A correlation in the four-state Potts ferromagnet on the diamond lattice

The infinite diamond lattice has sites A and B in each cell (x,y,z). The bonds are A–B, A–B(−1,0,0), A–B(0,−1,0), A–B(0,0,−1) and their translates, where a bare letter means cell 0. Each site has one of the colours a, b, c, d, and δᵢⱼ is 1 for equal colours and 0 otherwise. The Boltzmann weight has a factor 2^δᵢⱼ for each bond. Bound ⟨δᵢⱼ⟩ on sites A and B, averaged over the lattice's symmetries, in any periodic Gibbs state.

Bounds are rounded outwards (lower ones down, upper ones up), and the gaps between them come from the printed numbers.

Averaging over lattice symmetries and permuting the colours keeps a state Gibbs. In a Gibbs state any finite set of free sites has Boltzmann probabilities given its boundary (the Dobrushin–Lanford–Ruelle equations), but the boundary's distribution is unknown. So any quantity's average lies between its least and greatest conditional mean, and terms that average to zero by symmetry may be added to it first. The tables give these conditional means, with one boundary state for each distinct row of means, and in each ⟨X⟩ is the wanted average.

Let site 0 = A be free, with the boundary 1 = B, 2 = B(−1,0,0), 3 = B(0,−1,0), 4 = B(0,0,−1). Take X = (δ₀₁ + δ₀₂ + δ₀₃ + δ₀₄)/4.
boundary | odds a:b:c:d | X
aaaa | 16:1:1:1 | 16/19
aaab | 8:2:1:1 | 13/24
aabb | 4:4:1:1 | 2/5
aabc | 4:2:2:1 | 1/3
abcd | 1:1:1:1 | 1/4
X is least at abcd, so ⟨X⟩ ≥ 1/4. X is greatest at aaaa, so ⟨X⟩ ≤ 16/19.

Let sites 0 = B(−1,0,0) and 1 = A be free, with the boundary 2 = A(−1,0,0), 3 = A(−1,1,0), 4 = A(−1,0,1), 5 = B, 6 = B(0,−1,0), 7 = B(0,0,−1). Take X = δ₀₁ and Y = (δ₀₂ + δ₀₃ + δ₀₄ + δ₁₅ + δ₁₆ + δ₁₇)/6. By symmetry ⟨X⟩ = ⟨Y⟩.
boundary | X | Y | X − (2/5)(X − Y) | X + (5/4)(X − Y)
aaaaaa | 67/94 | 38/47 | 0.751 | 223/376
aaaaab | 18/31 | 58/93 | 0.598 | 0.527
aaaabb | 2/5 | 17/30 | 0.467 | 0.192
aaaabc | 3/7 | 151/294 | 0.463 | 0.322
aaabbb | 36/139 | 96/139 | 0.432 | −0.281
aaabbc | 30/103 | 56/103 | 0.392 | −0.024
aaabcd | 4/13 | 44/91 | 0.378 | 0.088
aabaab | 22/43 | 58/129 | 0.487 | 0.589
aabaac | 42/85 | 38/85 | 0.475 | 0.553
aababb | 18/41 | 52/123 | 0.433 | 0.459
aababc | 30/71 | 76/213 | 0.396 | 0.505
aabacc | 30/79 | 97/237 | 0.392 | 0.343
aabacd | 2/5 | 37/105 | 0.381 | 0.460
aabbcc | 26/77 | 92/231 | 0.362 | 0.262
aabbcd | 6/17 | 23/68 | 59/170 | 0.371
aabccd | 6/19 | 15/38 | 0.3474 | 0.217
abcabc | 13/31 | 9/31 | 0.368 | 0.581
abcabd | 24/61 | 52/183 | 0.350 | 0.530
X − (2/5)(X − Y) is least at aabbcd, so ⟨X⟩ ≥ 59/170. X + (5/4)(X − Y) is greatest at aaaaaa, so ⟨X⟩ ≤ 223/376.

Using every such identity gives a linear program for the boundary states' probabilities. Each row below adds one set of free sites, which replaces any that it contains. Gaps are relative to |⟨δᵢⱼ⟩ − 1/4|, the distance from random states, which is 0.152 at the Monte Carlo estimate ⟨δᵢⱼ⟩ ≈ 0.402.
region added | unknowns | ⟨δᵢⱼ⟩ ≥ | ⟨δᵢⱼ⟩ ≤ | gap | time
each single site | 5 | 0.250 | 0.843 | 390% | 0.01 s
B(−1,0,0), A | 33 | 0.349 | 0.590 | 159% | 0.02 s
B(0,−1,0), A(1,−1,0), A | 779 | 0.373 | 0.501 | 84% | 3 s

In row 2, the range is [0.258, 0.713] from one region and its own symmetries alone, the same with identities between single sites and [0.349, 0.590] with those between pairs. With the weight 2^(δᵢⱼ) changed to w^(δᵢⱼ), row 2 gives [0.288, 0.305] at w = 5/4, [0.315, 0.379] at w = 3/2, [0.381, 0.897] at w = 3 and [0.405, 0.989] at w = 5.